⁸Be in the p3/2–p1/2 shell model with pairing and quadrupole forces

⁸Be is modelled as two protons and two neutrons outside an inert ⁴He core, in the finite basis of the orbits 0p3/2 and 0p1/2 at ε = 0 and 3 MeV. They interact only through isovector pairing of time-reversed states, with G = 1.5 MeV (so that a J = 0 pair in one orbit gains (j + ½)G), and the force −1.5 MeV·(r₁r₂/b²)² P₂(cos θ₁₂) between distinct nucleons, for oscillator orbitals of length b. Bound the ground-state energy E, the lowest of 51 levels.

After allowing for any numerical error, bounds are rounded outwards (lower ones down, upper ones up). Gaps come from the printed numbers, and each set of other percentages is rounded to sum to 100%, counting any unlisted rest.

Diagonal elements of the interaction V, in MeV:
p3/2–p3/2, J = 0…3: −4.88, −0.38, 1.13, −0.38
p3/2–p1/2, J = 1, 2: −1.88, −0.38 (T = 0) and 1.88, 0.38 (T = 1)
p1/2–p1/2, J = 0, 1: −1.50, 0
Between J = 0 pairs in p3/2, p1/2, V ≈ [−4.88, −4.77; −4.77, −1.50].

Average over all determinants of protons (p3/2)², neutrons (p3/2)². Pair counts times means of the unrounded V, isospin 0 then 1, are 2.5·(−0.375) + 3.5·0.125 for p3/2–p3/2. With Σε = 0, this centroid, which E can't exceed, is about −0.50.

H is the sum over 6 pairs of V + (ε₁ + ε₂)/3, whose lowest eigenvalues, with their (J, T), are at least −7.666 (0, 1), −3.137 (1, 0), −0.376 (3, 0) and 0.181 (2, 1). So E ≥ 6·(−7.666) ≥ −46.00. By Yang's bound one pair state holds at most 4·10/(2·12) = 5/3 pairs, so filling the multiplets gives E ≥ 5·(−7.666) + 1·(−3.137) ≥ −41.47.

Minimizing ⟨H⟩ over two-body density matrices that obey necessary conditions gives a lower bound. Coupled to good angular momentum, the matrix has 15 entries. D, Q and G require ⟨O†O⟩ ≥ 0 for O = aa, a†a† and a†a, and T1 and T2 require ⟨O†O + OO†⟩ ≥ 0 for a†a†a† and a†a†a, in blocks labelled by the rank and isospin of O. Where a row's optimum clearly violates a block not yet imposed, one is named.
conditions | blocks, largest size | E ≥ | gap | violated eigenvalue | time
D | 6, 3 | −45.991 | 144% | G(1, 0): −0.75 | 20 ms
DQ | 12, 3 | −45.991 | 144% | G(1, 0): −0.75 | 20 ms
DG | 14, 4 | −20.779 | 8.9% | T2(3/2, 1/2): −0.059 | 20 ms
DQG | 20, 4 | −20.779 | 8.9% | T2(3/2, 1/2): −0.059 | 30 ms
+T1 | 27, 5 | −20.723 | 8.6% | T2(3/2, 1/2): −0.057 | 40 ms
+T2 | 36, 17 | −19.165 | 0.22% | – | 90 ms
From above, Hartree–Fock (40 ms) gives −10.520 and diagonalization (51 states, 10 ms) gives −19.124. So −19.165 ≤ E ≤ −19.124 MeV, with the lower bound from the +T2 row, whose own certificate isn't printed. Gaps to that upper bound are shares of 18.624 MeV, the trial state's gain below the centroid.

In the trial state, the DQG certificate's squares make up its gap of 1.655 MeV (G 57%, D 43%). Of its 8 G blocks, these matter most. Listed, from unrounded values, are the lowest eigenvalue at the DQ optimum, the MeV lost if the block is dropped, its squares' value in the trial state, and the main transitions in its leading square.
block | eigenvalue | loss | value | transitions
(1, 0) | −0.75 | 11 | 0.11 | 34% p1/2→p3/2, 27% p3/2→p3/2, 21% p1/2→p1/2
(3, 0) | −0.75 | 1.1 | 0.52 | 100% p3/2→p3/2
(2, 0) | −0.61 | 0.76 | 0.31 | 63% p1/2→p3/2, 37% p3/2→p1/2
(0, 1) | 0.51 | 0.36 | <0.001 | 66% p3/2→p3/2, 34% p1/2→p1/2

The orbits' occupations (uncertified), and the number of pairs in the fullest J = 0 isotriplet, with I the total spin:
optimum | p3/2 | p1/2 | pairs | ⟨I²⟩
DQ | 2.98 | 1.02 | 6.00 | −23.9
DQG | 3.15 | 0.85 | 2.35 | 0.0
+T1 | 3.12 | 0.88 | 2.35 | 0.0
+T2 | 3.25 | 0.75 | 2.17 | 0.0
Hartree–Fock | 3.29 | 0.71 | 1.11 | 7.6
diagonalization | 3.25 | 0.75 | 2.16 | 0

With ⟨H⟩ ≤ −19.12 added, the last rung proves that the lowest state has, on average, 3.13 to 3.36 nucleons in p3/2 and 0.64 to 0.87 in p1/2. So p3/2 holds at least 0.64 fewer than the 4 of simple filling.